Which occupied and virtual blocks of T1 and T2 matter: 6 electrons in 6 orbitals of ammonia oxide with its N–H5 bond stretched to 2.05 Å

Ammonia oxide (H₃NO, SMILES [NH3+][O-]), with its N–H5 bond stretched from 1.04 to 2.05 Å. Bond lengths in Å: N–O 1.35; N–H3, N–H4 1.04. We keep 6 electrons in 6 localized RHF/6-31G* orbitals, and freeze the other 12. Filled in the mean field: 1 = σ(N–H3), 2 = σ(N–H4), 3 = σ(N–H5). Empty: 4 = σ*(O–N–H5), 5 = σ*(N–H3), 6 = σ*(N–H4).

H = Σ h_pq E_pq + ½ Σ (pq|rs)(E_pq E_rs − δ_qr E_ps), where E_pq = a_p†a_q + b_p†b_q, and a and b annihilate up and down electrons. Our bounds are for this finite model, defined by these rounded integrals, with h_pq = h_qp, (pq|rs) = (qp|rs) = (rs|pq) and all others zero. Repulsion integrals under 15 were replaced by their mean field. All energies are in millihartree.
h11 = −3482, h22 = −3482, h33 = −2643, h44 = −2178, h55 = −2328, h66 = −2328, h12 = −236, h13 = −80, h14 = −39, h15 = −467, h16 = −62, h23 = −80, h24 = −39, h25 = −62, h26 = −467, h34 = −640, h35 = 14, h36 = 14, h45 = 3, h46 = 3, h56 = −11
(11|11) = 787, (11|22) = 488, (11|33) = 428, (11|44) = 380, (11|55) = 675, (11|66) = 449, (22|22) = 787, (22|33) = 428, (22|44) = 380, (22|55) = 449, (22|66) = 675, (33|33) = 494, (33|44) = 447, (33|55) = 385, (33|66) = 385, (44|44) = 462, (44|55) = 346, (44|66) = 346, (55|55) = 652, (55|66) = 412, (66|66) = 652
(12|12) = 21, (13|13) = 30, (14|14) = 21, (15|15) = 167, (16|16) = 22, (23|23) = 30, (24|24) = 21, (25|25) = 22, (26|26) = 167, (34|34) = 155, (35|35) = 18, (36|36) = 18, (56|56) = 17
(11|12) = 25, (11|15) = 69, (11|25) = 31, (11|26) = 119, (11|34) = 156, (11|35) = 26, (11|36) = −23, (11|46) = −27, (22|12) = 25, (22|15) = 119, (22|16) = 31, (22|26) = 69, (22|34) = 156, (22|35) = −23, (22|36) = 26, (22|45) = −27, (33|13) = 31, (33|14) = 20, (33|15) = 88, (33|23) = 31, (33|24) = 20, (33|26) = 88, (33|34) = 63, (33|56) = −17, (44|13) = 17, (44|15) = 80, (44|23) = 17, (44|26) = 80, (55|25) = 24, (55|26) = 106, (55|34) = 134, (55|35) = 25, (55|36) = −15, (55|46) = −20, (66|15) = 106, (66|16) = 24, (66|34) = 134, (66|35) = −15, (66|36) = 25, (66|45) = −20
(12|16) = 16, (12|25) = 16, (13|14) = 24, (13|15) = 20, (15|26) = 57, (15|34) = 58, (15|35) = −17, (16|56) = 16, (23|24) = 24, (23|26) = 20, (25|56) = 16, (26|34) = 58, (26|36) = −17

We want the energy E of the lowest singlet to within 0.1, using only some blocks of the three-index conditions. A block takes each factor from one class of the mean field's orbitals: occupied (o), {1,2,3}; virtual (v), {4,5,6}. The variational 2-RDM (two-electron reduced density matrix) lower bound, or bootstrap, is a semidefinite program. Its unknowns are the one- and two-body moments (expectation values), and it minimizes ⟨H⟩ under conditions that the true state meets. The moments that it finds, the minimizer, need not be those of any state. They can be taken real, and averaged over spin rotations. We start with the sum rules ⟨N⟩ = 6, ⟨E_pq N⟩ = 6⟨E_pq⟩ and ⟨S²⟩ = 0, and with ⟨O†O⟩ ≥ 0 for every O that removes two electrons (the P condition), adds two (Q) or moves one (G). At each step we try further conditions, shortlist them, and from that list keep the cheapest that meets the target, or else the cheapest that gains at least three quarters as much as the best. A new block can be a matrix of its own, or share one with other blocks, which adds the entries between them. If it joins the last matrix that we kept, we count only the rise in cost.

For orbital 1, say, α1 = a1†a1, β1 = b1†b1, α1′ = 1 − α1, n1 = E11, m1 = 2 − n1, S1 is its spin, and z1 and d1 project on zero and double occupation. A configuration lists the number of electrons in each orbital. The upper bound comes from a trial state, here the lowest singlet eigenvector, at −12017.727. Its main configurations, with their weights rounded down, are 222000 91.4%, 220200 5.9%, 022020 0.67%, 202002 0.67%, 221100 0.21%, 121110 0.19%. Numbers are computed in floating point unless they are called proved. Proved bounds are rounded outwards. Unproved energies and gains can be off by 1 in their last digit, as we round them so that they add up. Working uses the printed numbers, an expectation value given without working uses the unrounded moments, and a 0 may be a small number rounded.

Step 1. P, Q and G give −12021.329, which leaves a gap of 3.602. We show a few of the moments, rounded, in units of 10⁻⁴. We mostly pick ones that differ a lot from the trial state's, or that a test below depends on.
moment | meaning | trial state | minimizer
m1m3 | holes in σ(N–H3) times holes in σ(N–H5) | 53 | 163
m2m3 | holes in σ(N–H4) times holes in σ(N–H5) | 53 | 163
m3n4 | holes in σ(N–H5) times electrons in σ*(O–N–H5) | 2538 | 2632
E32² | a pair from σ(N–H4) to σ(N–H5) | 67 | 158
E51² | a pair from σ(N–H3) to σ*(N–H3) | −1708 | −1780
E54² | a pair from σ*(O–N–H5) to σ*(N–H3) | 74 | 172
E62² | a pair from σ(N–H4) to σ*(N–H4) | −1708 | −1780
Against the trial state, the minimizer changes the terms of H that move no electrons by +6.13. Among the others, it saves most on moving a pair from σ(N–H3) to σ*(N–H3) (−1.19), then a pair from σ(N–H4) to σ*(N–H4) (−1.19), then two electrons from σ(N–H3) and σ(N–H5) to σ*(O–N–H5) and σ*(N–H3) (−1.09).
With K = n4 + n5 + n6 electrons excited, ⟨K(K − 1)⟩/⟨K⟩ would be 1 for double excitations alone. It is 1.06 in the trial state and 1.34 in the minimizer, whose excitations come in larger bunches.

To find the numbered tests, we scan thousands of simple three-index inequalities at the minimizer, and pick a few that it breaks, favouring short ones with a large estimated gain.

Erdahl's T1 condition is ⟨O†O + OO†⟩ ≥ 0 for any sum O of products of three annihilators. The three-body terms cancel.
(1) This tests the amplitude for moving a pair from σ*(O–N–H5) to σ*(N–H3) with the T1 operators u = a3a4b4, v = a3a5b5 and w = a3a6b6, writing (u,v) for ⟨u†v + vu†⟩.
(u,u) = ⟨α3α4β4 + α3′α4′β4′⟩ = ⟨½ m3 + d4 − ½ m3n4⟩ = ½(1356) + 642 − ½(2632) = 4
(v,v) = ⟨α3α5β5 + α3′α5′β5′⟩ = ⟨½ m3 + d5 − ½ m3n5⟩ = ½(1356) + 95 − ½(178) = 684
(w,w) = ⟨α3α6β6 + α3′α6′β6′⟩ = ⟨½ m3 + d6 − ½ m3n6⟩ = ½(1356) + 95 − ½(178) = 684
(u,v) = ⟨a5†b5†b4a4⟩ = ⟨½ E54²⟩ = ½(172) = 86
(u,w) = ⟨a6†b6†b4a4⟩ = ⟨½ E64²⟩ = ½(172) = 86
(v,w) = ⟨a6†b6†b5a5⟩ = ⟨½ E65²⟩ = ½(86) = 43
For O = 11u − v − w, (O,O) = 121(4) + 684 + 684 − 22(86) − 22(86) + 2(43) = −1846, which is impossible. The trial state gives 875.

T2 is like T1, but for products of a creator followed by two annihilators.
(2) This tests the amplitude for moving a pair from σ(N–H5) to σ*(O–N–H5) with the T2 operators u = b2†a3a4, v = b3†a2a4 and w = b4†a2a3.
(u,u) = ⟨β2′α3α4 + β2α3′α4′⟩ = ⟨½ m3 − ¼ m2m3 + ¼ m2n4 − ¼ m3n4 + ⅓ S2·S3 + ⅓ S2·S4 + ⅓ S3·S4⟩ = ½(1356) − ¼(163) + ¼(149) − ¼(2632) + ⅓(4) + ⅓(−8) + ⅓(−39) ≈ 2.2
(v,v) = ⟨α2β3′α4 + α2′β3α4′⟩ = ⟨½ m2 − ¼ m2m3 − ¼ m2n4 + ¼ m3n4 + ⅓ S2·S3 + ⅓ S2·S4 + ⅓ S3·S4⟩ = ½(227) − ¼(163) − ¼(149) + ¼(2632) + ⅓(4) + ⅓(−8) + ⅓(−39) ≈ 679
(w,w) = ⟨α2α3β4′ + α2′α3′β4⟩ = ⟨1 − ½ m2 − ½ m3 − ½ n4 + ¼ m2m3 + ¼ m2n4 + ¼ m3n4 + ⅓ S2·S3 + ⅓ S2·S4 + ⅓ S3·S4⟩ = 10000 − ½(227) − ½(1356) − ½(1352) + ¼(163) + ¼(149) + ¼(2632) + ⅓(4) + ⅓(−8) + ⅓(−39) ≈ 9254
(u,v) = ⟨−a3†b3†b2a2⟩ = ⟨−½ E32²⟩ = −½(158) = −79
(u,w) = ⟨a4†b4†b2a2⟩ = ⟨½ E42²⟩ = ½(−427) = −213.5
(v,w) = ⟨−a4†b4†b3a3⟩ = ⟨−½ E43²⟩ = −½(−4818) = 2409
For O = 14u + 5v − w, (O,O) = 196(2.2) + 25(679) + 9254 + 140(−79) − 28(−213.5) − 10(2409) ≈ −2512, which is impossible. The trial state gives 2319.

A condition's cost is its number of Lagrange multipliers: one for an equation or inequality, and r(r + 1)/2 for each spin block with r rows, which makes 2034 for P, Q and G. Its least eigenvalue is that of its matrix at the current minimizer, in the moments' units, with a row for each distinct product of operators. Its gain is the rise in the bound when we add it and solve again.
condition | cost | least eigenvalue | gain
T1 on ooo | 37 | 9178 | 0.000
T1 on oov | 423 | −32 | 1.018
T1 on ovv | 423 | −34 | 0.940
T1 on vvv | 37 | 9168 | 0.000
T2 on o†oo | 423 | 1.1 | 0.000
T2 on o†ov | 1863 | −28 | 0.871
T2 on o†vv | 423 | 9145 | 0.000
T2 on v†oo | 423 | 9153 | 0.000
T2 on v†ov | 1863 | −35 | 0.880
T2 on v†vv | 423 | −8.1 | 0.010
We keep T1 on oov, and the gap falls to 2.584.

Step 2.
moment | meaning | trial state | minimizer
z3 | σ(N–H5) empty | 624 | 654
m3n5 | holes in σ(N–H5) times electrons in σ*(N–H3) | 67 | 140
n5n6 | electrons in σ*(N–H3) times electrons in σ*(N–H4) | 22 | 87
E41E13 | electrons from σ(N–H3) to σ*(O–N–H5) and from σ(N–H5) to σ(N–H3) | −2 | −38
E41E53 | electrons from σ(N–H3) to σ*(O–N–H5) and from σ(N–H5) to σ*(N–H3) | 501 | 670
⟨K(K − 1)⟩/⟨K⟩ is 1.26, against 1.06 in the trial state.

(3) This tests the amplitude for moving an electron from σ(N–H5) to σ*(O–N–H5) with the T1 operators u = a1b3a5, v = b1a4a5 and w = a3a5b5.
(u,u) = ⟨α1β3α5 + α1′β3′α5′⟩ = ⟨½ n5 + ¼ m1m3 − ¼ m1n5 − ¼ m3n5 − ⅓ S1·S3 + ⅓ S1·S5 − ⅓ S3·S5⟩ = 4
(v,v) = ⟨β1α4α5 + β1′α4′α5′⟩ = ⟨½ m1 − ¼ m1n4 − ¼ m1n5 + ¼ n4n5 − ⅓ S1·S4 − ⅓ S1·S5 + ⅓ S4·S5⟩ = 26
(w,w) = ⟨α3α5β5 + α3′α5′β5′⟩ = ⟨½ m3 + d5 − ½ m3n5⟩ = 701
(u,v) = ⟨−a4†b1†b3a1⟩ = ⟨⅙ E43m1 − ⅓ E41E13⟩ = 14
(u,w) = ⟨−a3†b5†b3a1⟩ = ⟨⅙ E51m3 − ⅓ E53E31⟩ = −4
(v,w) = ⟨a3†b5†b1a4⟩ = ⟨⅙ E31E54 + ⅓ E51E34⟩ = 106
For O = 8u − 6v + w, (O,O) = 64(4) + 36(26) + 701 − 96(14) + 16(−4) − 12(106) = −787, which is impossible. The trial state gives 648.

(4) This tests the amplitude for moving an electron from σ(N–H5) to σ*(O–N–H5) with the T2 operators u = b3†a3a4, v = b1†a1a3 and w = b2†a2a3.
(u,u) = ⟨α3β3′α4 + α3′β3α4′⟩ = ⟨½ m3 − z3 + ⅔ S3·S4⟩ = ½(1368) − 654 + ⅔(−41) ≈ 2.7
(v,v) = ⟨α1β1′α3 + α1′β1α3′⟩ = ⟨½ m1 − z1 + ⅔ S1·S3⟩ = ½(220) − 86 + ⅔(3) = 26
(w,w) = ⟨α2β2′α3 + α2′β2α3′⟩ = ⟨½ m2 − z2 + ⅔ S2·S3⟩ = ½(220) − 86 + ⅔(3) = 26
(u,v) = ⟨a4†b1†b3a1⟩ = ⟨−⅙ E43m1 + ⅓ E41E13⟩ = −⅙(6) + ⅓(−38) ≈ −13.7
(u,w) = ⟨a4†b2†b3a2⟩ = ⟨−⅙ E43m2 + ⅓ E42E23⟩ = −⅙(6) + ⅓(−38) ≈ −13.7
(v,w) = ⟨−a1†b2†b1a2⟩ = ⟨⅔ S1·S2⟩ = ⅔(−2) ≈ −1.3
For O = 3u + v + w, (O,O) = 9(2.7) + 26 + 26 + 6(−13.7) + 6(−13.7) + 2(−1.3) ≈ −91, which is impossible. The trial state gives 75.

From here on we list a block on its own only if its least eigenvalue is negative, and among the six lowest for single blocks. We try only a few shared matrices: up to five that add a block to the last matrix that we kept and, from step 3, up to two that pair new blocks of the other type, T1 or T2. Where there are more to choose from, we compare their least eigenvalues, and favour low ones. We solve with 12 conditions, and list 6.
condition | cost | least eigenvalue | gain
T1 on ovv | 423 | −7.7 | 0.166
T2 on o†ov | 1863 | −1.9 | 0.032
T2 on v†ov | 1863 | −7.9 | 0.188
T1 on oov and ooo in one matrix | 262 | −5.5 | 0.088
T1 on oov and ovv in one matrix | 1233 | −32 | 1.014
T1 on oov and vvv in one matrix | 262 | −8.2 | 0.222
The last addition has cut the gain of T2 on o†ov from 0.871 to 0.032. We keep T1 on oov and ovv in one matrix, and the gap falls to 1.570.

Step 3.
moment | meaning | trial state | minimizer
m1n6 | holes in σ(N–H3) times electrons in σ*(N–H4) | 29 | 59
m2n5 | holes in σ(N–H4) times electrons in σ*(N–H3) | 29 | 59
n5n6 | electrons in σ*(N–H3) times electrons in σ*(N–H4) | 22 | 57
E41E53 | electrons from σ(N–H3) to σ*(O–N–H5) and from σ(N–H5) to σ*(N–H3) | 501 | 609
E42E63 | electrons from σ(N–H4) to σ*(O–N–H5) and from σ(N–H5) to σ*(N–H4) | 501 | 609

We solve with 12 conditions, and list 6.
condition | cost | least eigenvalue | gain
T2 on o†ov | 1863 | −1.2 | 0.012
T2 on v†ov | 1863 | −0.95 | 0.005
T1 on oov, ovv and ooo in one matrix | 487 | −7.3 | 0.430
T1 on oov, ovv and vvv in one matrix | 487 | −9.6 | 0.276
T2 on o†ov and v†ov in one matrix | 7371 | −10 | 0.219
T2 on o†oo and o†ov in one matrix | 3987 | −7.0 | 0.087
We keep T1 on oov, ovv and ooo in one matrix, and the gap falls to 1.140.

Step 4.
moment | meaning | trial state | minimizer
m1m2 | holes in σ(N–H3) times holes in σ(N–H4) | 25 | 40
m1n6 | holes in σ(N–H3) times electrons in σ*(N–H4) | 29 | 44
n5n6 | electrons in σ*(N–H3) times electrons in σ*(N–H4) | 22 | 37
E51E43 | electrons from σ(N–H3) to σ*(N–H3) and from σ(N–H5) to σ*(O–N–H5) | −899 | −998
E62E43 | electrons from σ(N–H4) to σ*(N–H4) and from σ(N–H5) to σ*(O–N–H5) | −899 | −998
Against the trial state, the minimizer changes the terms of H that move no electrons by +2.12. Among the others, it saves most on moving two electrons from σ(N–H3) and σ(N–H5) to σ*(O–N–H5) and σ*(N–H3) (−1.15), then two electrons from σ(N–H4) and σ(N–H5) to σ*(O–N–H5) and σ*(N–H4) (−1.15), then a pair from σ(N–H3) to σ*(N–H3) (−0.37).

We solve with 10 conditions, and list 4.
condition | cost | least eigenvalue | gain
T2 on v†ov | 1863 | −0.54 | 0.001
T1 on oov, ovv, ooo and vvv in one matrix | 552 | −3.1 | 0.077
T2 on o†ov and v†ov in one matrix | 7371 | −9.1 | 0.145
T2 on o†oo and o†ov in one matrix | 3987 | −5.2 | 0.057
We keep T2 on o†ov and v†ov in one matrix, and the gap falls to 0.995.

Step 5.
moment | meaning | trial state | minimizer
m1n6 | holes in σ(N–H3) times electrons in σ*(N–H4) | 29 | 47
m2n5 | holes in σ(N–H4) times electrons in σ*(N–H3) | 29 | 47
n5n6 | electrons in σ*(N–H3) times electrons in σ*(N–H4) | 22 | 44
E51E43 | electrons from σ(N–H3) to σ*(N–H3) and from σ(N–H5) to σ*(O–N–H5) | −899 | −968
E62E43 | electrons from σ(N–H4) to σ*(N–H4) and from σ(N–H5) to σ*(O–N–H5) | −899 | −968

We solve with 9 conditions, and list 4.
condition | cost | least eigenvalue | gain
T2 on o†ov, v†ov and o†oo in one matrix | 3825 | −2.7 | 0.101
T2 on o†ov, v†ov and o†vv in one matrix | 3825 | −6.7 | 0.175
T2 on o†ov, v†ov and v†oo in one matrix | 3825 | −4.9 | 0.104
T2 on o†ov, v†ov and v†vv in one matrix | 3825 | −2.7 | 0.069
We keep T2 on o†ov, v†ov and o†vv in one matrix, and the gap falls to 0.820.

Step 6.
moment | meaning | trial state | minimizer
m1m3 | holes in σ(N–H3) times holes in σ(N–H5) | 53 | 41
n4n5 | electrons in σ*(O–N–H5) times electrons in σ*(N–H3) | 53 | 41
n4n6 | electrons in σ*(O–N–H5) times electrons in σ*(N–H4) | 53 | 41
E51E43 | electrons from σ(N–H3) to σ*(N–H3) and from σ(N–H5) to σ*(O–N–H5) | −899 | −949
E62E43 | electrons from σ(N–H4) to σ*(N–H4) and from σ(N–H5) to σ*(O–N–H5) | −899 | −949

We solve with 7 conditions, and list 3.
condition | cost | least eigenvalue | gain
T2 on o†ov, v†ov, o†vv and o†oo in one matrix | 4635 | −6.4 | 0.356
T2 on o†ov, v†ov, o†vv and v†oo in one matrix | 4635 | −4.8 | 0.099
T2 on o†ov, v†ov, o†vv and v†vv in one matrix | 4635 | −6.6 | 0.124
We keep T2 on o†ov, v†ov, o†vv and o†oo in one matrix, and the gap falls to 0.464.

Step 7.
moment | meaning | trial state | minimizer
m1 | holes in σ(N–H3) | 198 | 202
m3 | holes in σ(N–H5) | 1320 | 1328
n4 | electrons in σ*(O–N–H5) | 1308 | 1317
E51E43 | electrons from σ(N–H3) to σ*(N–H3) and from σ(N–H5) to σ*(O–N–H5) | −899 | −928
E62E43 | electrons from σ(N–H4) to σ*(N–H4) and from σ(N–H5) to σ*(O–N–H5) | −899 | −928
Against the trial state, the minimizer changes the terms of H that move no electrons by +1.08. Among the others, it saves most on moving two electrons from σ(N–H3) and σ(N–H5) to σ*(O–N–H5) and σ*(N–H3) (−0.34), then two electrons from σ(N–H4) and σ(N–H5) to σ*(O–N–H5) and σ*(N–H4) (−0.34), then an electron from σ(N–H5) to σ*(O–N–H5) (−0.26).

We solve with 5 conditions, and list 2.
condition | cost | least eigenvalue | gain
T2 on o†ov, v†ov, o†vv, o†oo and v†oo in one matrix | 5445 | −5.4 | 0.205
T2 on o†ov, v†ov, o†vv, o†oo and v†vv in one matrix | 5445 | −4.7 | 0.219
We keep T2 on o†ov, v†ov, o†vv, o†oo and v†vv in one matrix, and the gap falls to 0.245.

We stop here, at our limit of seven steps.

T2′ extends T2 by letting each of its two squares add its own single annihilators, on any of the same orbitals, to O.
These seven additions cost 23419, and fall short of the target. Leaving out each matrix in turn would lose 0.029 and 0.895. For comparison, P, Q and G would leave 1.063 with all of T1 at a cost of 2695, or 0.127 with all of T2′ at a cost of 30201.

For the conditions that we kept, the Lagrange multipliers write H as a constant plus terms with nonnegative expectation values (a sum-of-squares certificate, too long to print). Rounding them and the trial state, checking in exact arithmetic and rounding the result outwards proves −12017.973 ≤ E ≤ −12017.727.
Evaluating the certificate in the trial state shows where the remaining gap is, rounded so as to add up: 0.002 in P, 0.004 in Q, 0.071 in G, 0.011 in T1 on oov, ovv and ooo in one matrix and 0.157 in T2 on o†ov, v†ov, o†vv, o†oo and v†vv in one matrix.